Replacing an exponential by a rational function for a Yukawa well in three dimensions

(a) A particle in three dimensions has H = −∇² + V with V = r − 12e^(−r)/r (ħ²/2m = 1). E₀ is its lowest energy. Enclose E₀ using only rational arithmetic for the lower bound.
(b) As in (a), with V = r − 60e^(−r)/r.

Bounds are rounded outwards (lower ones down, upper ones up). Gaps and percentages come from the rounded numbers as printed.

(a) The ground state has no node, so work among radial states. Here ∇²ψ = ψ″ + 2ψ′/r, with weight r².

For real W(r), integrating ‖ψ′ + Wψ‖² by parts gives H = A†A + U, with A = d/dr + W and U = V + div W − W², where div W = W′ + 2W/r (it is enough to treat ψ that vanish near r = 0). As A†A ≥ 0, E₀ ≥ inf U, and a number lies under U if the difference can be written with no negative term. Cutting the series of e^r makes the well deeper, so V may be replaced by a rational function under it.

With V ≥ r − 12/(r + r²) and W = 2(8r + 9)/(3(r + 1)),
  div W − W² = −2(128r³ + 240r² + 63r − 54)/(9r(r + 1)²)
  (r + 1)²(U + 235/9) = r³ − r²/3 − r/9 + 1/9 = (r − 1/3)²(r + 1/3) + 2/27 ≥ 0
so E₀ ≥ −235/9 > −26.1112.

With V ≥ r − 12/(r + r² + r³/2) and W = (162r + 181)/(30(r + 1)),
  div W − W² = −(26244r³ + 48924r² + 12751r − 10860)/(900r(r + 1)²)
  r(r + 1)²(r² + 2r + 2)(U + 253/10) = r⁶ + 7r⁵/50 − 112r⁴/25 + 1703r³/900 + 433r²/90 − 721r/450 + 2/15 = (r − 1/6)²[(r − 4/3)²(r² + 157r/50 + 2021/900) + 44r/135 + 1636/2025] + 2749r³/5400 + 379r²/3600 ≥ 0
so E₀ ≥ −253/10 = −25.3.

Upper bound. With the true V, ψ = e^(−ar) has ⟨H⟩ = a² + 3/(2a) − 12a(2a/(2a + 1))², least near a = 5.92. For a = 47/8, E₀ ≤ 2209/64 + 12/47 − (141/2)(47/51)² < −25.1039.

So −25.3000 ≤ E₀ ≤ −25.1039, a gap of 0.56% of the kinetic energy (35.0). Numerically (uncertified) E₀ ≈ −25.10745. On the same scale the lower bounds −26.1112 and −25.3000 miss it by 2.9% and 0.55%, and the upper by 0.010%.

(b) With V ≥ r − 60/(r + r²) and W = 15(31r + 32)/(16(r + 1)),
  div W − W² = −15(14415r³ + 28768r² + 13360r − 1024)/(256r(r + 1)²)
  (r + 1)²(U + 13485/16) = r³ + 47r²/256 + r ≥ 0
so E₀ ≥ −13485/16 > −842.813.

With V ≥ r − 60/(r + r² + r³/2) and W = 60(r + 1)/(r² + 2r + 2),
  div W − W² = −60(59r³ + 116r² + 52r − 4)/(r(r² + 2r + 2)²)
  (r² + 2r + 2)²(U + 5053/6) = r⁵ + 5077r⁴/6 + 10130r³/3 + 9616r²/3 − 1016r/3 + 26/3 = (r − 1/20)²(r³ + 12694r²/15 + 3200r + 10400/3) + 313549r³/1200 + 56551r²/1000 ≥ 0
so E₀ ≥ −5053/6 > −842.167.

Upper bound. With the true V, ψ = e^(−ar) has ⟨H⟩ = a² + 3/(2a) − 60a(2a/(2a + 1))², least near a = 30.0. For a = 30, E₀ ≤ 900 + 1/20 − 1800(60/61)² < −841.417.

So −842.167 ≤ E₀ ≤ −841.417, a gap of 0.083% of the kinetic energy (899). Numerically (uncertified) E₀ ≈ −841.4181. On the same scale the lower bounds −842.813 and −842.167 miss it by 0.16% and 0.083%, and the upper by 0.00012%.